Building a superpotential for the Cornell potential for bottom–charm mesons, one function at a time

In the continuum in three dimensions, H = −0.4∇² + V(r), in GeV and GeV⁻¹, for a reduced mass of 1.25, with V(r) = −0.4/r + 0.15r. Bound the lowest level E with ℓ = 2 and with ℓ = 4 by factorizing H. Errors are relative to the kinetic energy.

Bounds are rounded outwards (lower ones down, upper ones up). Errors come from the printed numbers, unless stated otherwise.

For ℓ = 2 and any φ(r), let A = d/dr − 3/r + φ. On reduced radial functions H = 0.4A†A + L, where L = V + 0.4(φ′ + 6φ/r − φ²), so E ≥ inf L (Barta), as A†A ≥ 0. If the solution of Au = 0 has a finite norm and energy, it gives the upper bound ⟨L⟩. Maximizing inf L is a convex problem. Of 32 candidate terms, each step adds the one that does best and can be rounded and proved in interval arithmetic, with near ties going to the shorter formula. A few of the others, picked by rank, are compared with it, using unrounded and uncertified optima. The tables give each step's bounds, L at a few radii, and the time to round and prove the lower bound. Errors are measured from the middle of the node count's interval.

1. Alone, √(1 + r) leaves an error of 7.4%. Using a constant instead would make it 2.7 times as large, and using 1/(10 + r) instead would make it 3.8 times as large. With φ = 0.42√(1 + r), L = −0.4/r − 0.07056 + 0.07944r + 1.008√(1 + r)/r + 0.084/√(1 + r) ≥ 0.743, tightest at r ≈ 3.5. Here u = r³ exp(−0.28(1 + r)^(3/2)).
2. Adding r/√(100 + r²) removes 97% of the error. That gain would be 94% as large with r/(4 + r²), 81% with √(10 + r) and under 1% with 1/r. With φ = 0.22√(1 + r) + 1.2594r/√(100 + r²), L = −0.4/r − 0.01936 + 0.13064r + 0.528√(1 + r)/r + 0.044/√(1 + r) − 0.2216544r√(1 + r)/√(100 + r²) + 3.52632/√(100 + r²) − 0.634435344r²/(100 + r²) − 0.50376r²/(100 + r²)^(3/2) ≥ 0.76714, tightest at r ≈ 2.7 and 4.9. Here u = r³ exp(−11(1 + r)^(3/2)/75 − 1.2594√(100 + r²)).
3. Adding e^(−0.1r) removes 75% of the error. That gain would be 96% as large with a constant, 40% with r/(4 + r²) and under 1% with 1/r. With φ = 0.448√(1 + r) + 0.3928r/√(100 + r²) − 0.2813e^(−0.1r), φ′ = 0.224/√(1 + r) + 39.28/(100 + r²)^(3/2) + 0.02813e^(−0.1r) and L ≥ 0.76764, tightest at r ≈ 2.6 and 4.7.
4. Adding 1/r removes 95% of the error. That gain would be 97% as large with 1/√r. With φ = 0.57√(1 + r) − 0.06506r/√(100 + r²) − 0.440113e^(−0.1r) + 0.01544/r, φ′ = 0.285/√(1 + r) − 6.506/(100 + r²)^(3/2) + 0.0440113e^(−0.1r) − 0.01544/r² and L ≥ 0.7677992, tightest at r ≈ 1.7, 3.3 and 5.5.

A validated node count gives 0.767807290 < E < 0.767807291, with a kinetic energy near 0.336.
step | lower | error | upper | error | L(1) | L(2.5) | L(3.6) | L(4.8) | L(7) | time
1 | 0.743 | 7.4% | 0.7698 | 0.59% | 1.094 | 0.767 | 0.744 | 0.768 | 0.865 | 20 ms
2 | 0.76714 | 0.20% | 0.7678124 | 0.0015% | 0.8020 | 0.76721 | 0.76745 | 0.76717 | 0.77403 | 80 ms
3 | 0.76764 | 0.050% | 0.76780773 | 0.00013% | 0.77258 | 0.76765 | 0.76773 | 0.76765 | 0.77062 | 0.2 s
4 | 0.7677992 | 0.0024% | 0.7678072962 | 1.7×10⁻⁶% | 0.768708 | 0.7678066 | 0.7677998 | 0.7678017 | 0.7678757 | 0.3 s

Refitting without one term multiplies the final unrounded error by 140 (√(1 + r)), 2.4 (r/√(100 + r²)), 83 (e^(−0.1r)) and 20 (1/r). At step 4 the dual optimum (uncertified), the lowest-energy distribution that these terms can't rule out, puts probabilities 0.095, 0.642 and 0.263 at r ≈ 1.70, 3.30 and 5.34. Its ⟨r⟩ ≈ 3.68 and ⟨V⟩ ≈ 0.433 compare with the true 3.68 and 0.432.

For ℓ = 4, L = V + 0.4(φ′ + 10φ/r − φ²).

1. Alone, √(1 + r) leaves an error of 5.1%. Using a constant instead would make it 2.6 times as large, and using 1/(20 + r) instead would make it 3.4 times as large. With φ = 0.42√(1 + r), L = −0.4/r − 0.07056 + 0.07944r + 1.68√(1 + r)/r + 0.084/√(1 + r) ≥ 1.103, tightest at r ≈ 5.1. Here u = r⁵ exp(−0.28(1 + r)^(3/2)).
2. Adding r/(400 + r²) removes 98% of the error. That gain would be 99% as large with r e^(−0.0025r²). With φ = 0.18√(1 + r) + 48.07r/(400 + r²), L = −0.4/r − 0.01296 + 0.13704r + 0.72√(1 + r)/r + 0.036/√(1 + r) − 6.92208r√(1 + r)/(400 + r²) + 211.508/(400 + r²) − 962.74596r²/(400 + r²)² ≥ 1.12438, tightest at r ≈ 4.0 and 6.4. Here u = r⁵ (400 + r²)^(−24.035) exp(−0.12(1 + r)^(3/2)).
3. Adding e^(−0.05r) removes 70% of the error. That gain would be 94% as large with 1/(20 + r). With φ = 0.443√(1 + r) + 16r/(400 + r²) − 0.3429e^(−0.05r), φ′ = 0.2215/√(1 + r) − 16(20 + r)(r − 20)/(400 + r²)² + 0.017145e^(−0.05r) and L ≥ 1.12472, tightest at r ≈ 4.2 and 6.5.

A validated node count gives 1.124863363 < E < 1.124863364, with a kinetic energy near 0.430.
step | lower | error | upper | error | L(2) | L(3.9) | L(5.1) | L(6.4) | L(9) | time
1 | 1.103 | 5.1% | 1.1268 | 0.45% | 1.392 | 1.128 | 1.104 | 1.120 | 1.217 | 20 ms
2 | 1.12438 | 0.11% | 1.1248673 | 0.00092% | 1.1460 | 1.12440 | 1.12461 | 1.12442 | 1.13341 | 60 ms
3 | 1.12472 | 0.033% | 1.12486366 | 0.000069% | 1.13034 | 1.12475 | 1.12479 | 1.12473 | 1.12719 | 0.1 s

At step 2 the dual optimum (uncertified), the lowest-energy distribution that these terms can't rule out, puts probabilities 0.525 and 0.475 at r ≈ 4.01 and 6.47. Its ⟨r⟩ ≈ 5.18 and ⟨V⟩ ≈ 0.695 compare with the true 5.18 and 0.695.

These factorizations alone put the excitation energy between 0.35691 and 0.35707.